Ground-state bootstrap of two coupled Kerr oscillators with two-photon driving

Bosonic modes a and b have, with no cut-off on the number of quanta,
  H = a†²a² + a†a + 2b†²b² − b†b + 2(b†² + b²) + 0.5(a†²b² + b†²a²) + 0.25a†b†ab.
Bound its lowest eigenvalue E₀ on both sides.

Bounds, including derived ones, are rounded outwards (lower ones down, upper ones up). Widths and growth factors come from the printed numbers, and keep two significant digits.

Means are taken in a ground state, averaged over b → −b, a → −a and complex conjugation, so they are real. The equations of motion are
  [a, H] = 2a†a² + a†b² + 0.25b†ab + a
  [b, H] = 0.25a†ab + b†a² + 4b†b² + 4b† − b
Stationarity, ⟨[O, H]⟩ = 0, gives
  O = a²: 4⟨a†a³⟩ + 0.5⟨b†a²b⟩ + 2⟨a†ab²⟩ + 4⟨a²⟩ + ⟨b²⟩ = 0
  O = b²: 2⟨b†a²b⟩ + 0.5⟨a†ab²⟩ + 8⟨b†b³⟩ + ⟨a²⟩ + 2⟨b²⟩ + 8⟨b†b⟩ + 4 = 0
  O = b†²a²: 3.5⟨a†b†²a³⟩ − 2⟨a†²b†a²b⟩ − 7.5⟨b†³a²b⟩ + 2⟨a†b†²ab²⟩ − ⟨a†²a²⟩ − 8⟨b†a²b⟩ + 2⟨b†²a²⟩ + ⟨b†²b²⟩ − 4⟨a²⟩ = 0
No operator lowers the ground energy, so ⟨O†[H, O]⟩ ≥ 0:
  O = a: −2⟨a†²a²⟩ − ⟨b†²a²⟩ − 0.25⟨a†b†ab⟩ − ⟨a†a⟩ ≥ 0
  O = a†: 2⟨a†²a²⟩ + ⟨b†²a²⟩ + 0.25⟨a†b†ab⟩ + 5⟨a†a⟩ + 0.25⟨b†b⟩ + 1 ≥ 0
  O = b: −⟨b†²a²⟩ − 0.25⟨a†b†ab⟩ − 4⟨b†²b²⟩ − 4⟨b²⟩ + ⟨b†b⟩ ≥ 0
  O = b†: ⟨b†²a²⟩ + 0.25⟨a†b†ab⟩ + 4⟨b†²b²⟩ + 0.25⟨a†a⟩ + 4⟨b²⟩ + 7⟨b†b⟩ − 1 ≥ 0
  O = a†a: −2⟨b†²a²⟩ ≥ 0
  O = a†b: −⟨a†b†²a³⟩ + 1.75⟨a†²b†a²b⟩ + ⟨b†³a²b⟩ − 3.75⟨a†b†²ab²⟩ − ⟨b†²a²⟩ − 4⟨a†ab²⟩ + 5.5⟨a†b†ab⟩ − 3.75⟨b†²b²⟩ − 4⟨b²⟩ + 2⟨b†b⟩ ≥ 0

For a short certificate, H equals −3.6 + Σ v†Gv, where the positive pivots of G's Gaussian elimination show that it is a sum of squares:
  v = (b², a², b†b, b†², 1), G = [1.42121, 0.5, −0.1477, 0, 1.883; 0.5, 1, 0.05344, 0, 0.2536; −0.1477, 0.05344, 0.5357, 0.1477, −0.860205; 0, 0, 0.1477, 0.04309, −0.1784; 1.883, 0.2536, −0.860205, −0.1784, 3.4442], pivots ≈ 1.4, 0.82, 0.51, 5.1×10⁻⁵, 0.0070
    v†Gv = a†²a² + 0.05344(a†²b†b + b†a²b) + 0.5(a†²b² + b†²a²) + 2b†²b² + 0.2536(a†² + a²) + 2(b†² + b²) − 1.01235b†b + 3.53038
  v = (a, a†), G = [0.93038, −0.2536; −0.2536, 0.06962], pivots ≈ 0.93, 4.9×10⁻⁴
    v†Gv = −0.2536(a†² + a²) + a†a + 0.06962
  v = (ab, a†b), G = [0.23765, −0.05344; −0.05344, 0.01235], pivots ≈ 0.24, 3.3×10⁻⁴
    v†Gv = −0.05344(a†²b†b + b†a²b) + 0.25a†b†ab + 0.01235b†b
So E₀ ≥ −3.6.

By themselves, squares O†O with O above degree 2 add nothing, since their leading terms can't cancel. They count in the rows that impose both ⟨O†O⟩ ≥ 0 and ⟨O†[H, O]⟩ ≥ 0. The table has the least and greatest ⟨H⟩ that the constraints allow, for all O up to a degree, from exactly checked semidefinite duals. The width between them is relative to 0.395, the best upper bound's gain over the best coherent state, whose energy is about −3.125.

constraints | free moments | lower | upper | width | seconds
squares only | 15 | −3.583 | none | — | 0.05
both, degree 2 | 23 | −3.583 | −1.670 | 4.8 | 0.08
both, degree 3 | 47 | −3.567 | −3.322 | 0.62 | 0.3
both, degree 4 | 82 | −3.519809381 | −3.5134 | 0.016 | 2
both, degree 5 | 130 | −3.519809326 | −3.519809325 | 2.5×10⁻⁹ | 13

A trial state with 30 oscillator states a mode gives E₀ ≤ −3.519809325. With constraints left out at degree 4, each bound's distance from the opposite end of the best interval, [−3.519809326, −3.519809325], grows by the factor in brackets:

restriction | lower | upper
O above degree 2 only annihilates | −3.564 (×7.9×10⁵) | −3.303 (×34)
O above degree 2 has at most one creation operator | −3.51997 (×2900) | −3.381 (×22)
no O above degree 2 mixes modes | −3.52002 (×3800) | −3.329 (×30)
⟨O†[H, O]⟩ ≥ 0 only to degree 3, stationarity kept | −3.51980950 (×3.1) | −3.5133 (×1.0)
⟨O†O⟩ only to degree 3 | −3.5247 (×87000) | −3.352 (×26)

With ⟨H⟩ at most the trial state's energy, the constraints bound other means, beside uncertified values.

mean of | certified at degree 4 | an optimum with squares only
a†a | [0.07129, 0.07130] | 0.077
b†b | [1.47032, 1.47033] | 1.56
a†²a² | [0.07524, 0.07525] | 0.083
a†² + a² | [0.54596, 0.54597] | 0.57
a†b†ab | [0.10178, 0.10179] | 0.11

The best coherent state, rounded to a = 0 and b = 1.1i, gives E₀ ≤ −3.121. On the Fock states |0, 1⟩, |0, 3⟩, |0, 5⟩, |2, 1⟩, |2, 3⟩,
  H = [−1, 2√6, 0, 0, 0; 2√6, 9, 4√5, √3, 0; 0, 4√5, 35, 0, √10; 0, √3, 0, 3.5, 2√6; 0, 0, √10, 2√6, 14.5],
and the vector (1, −0.51, 0.12, 0.17, −0.07) gives E₀ ≤ −3.473. The ratio ⟨a†²a²⟩/⟨a†a⟩² is in [14.8002, 14.8064], so the quanta are bunched. The variance of i(a† − a) is in [0.5966, 0.5967], below the vacuum's 1. The covariance of a†a and b†b is negative, in [−0.003055, −0.003029].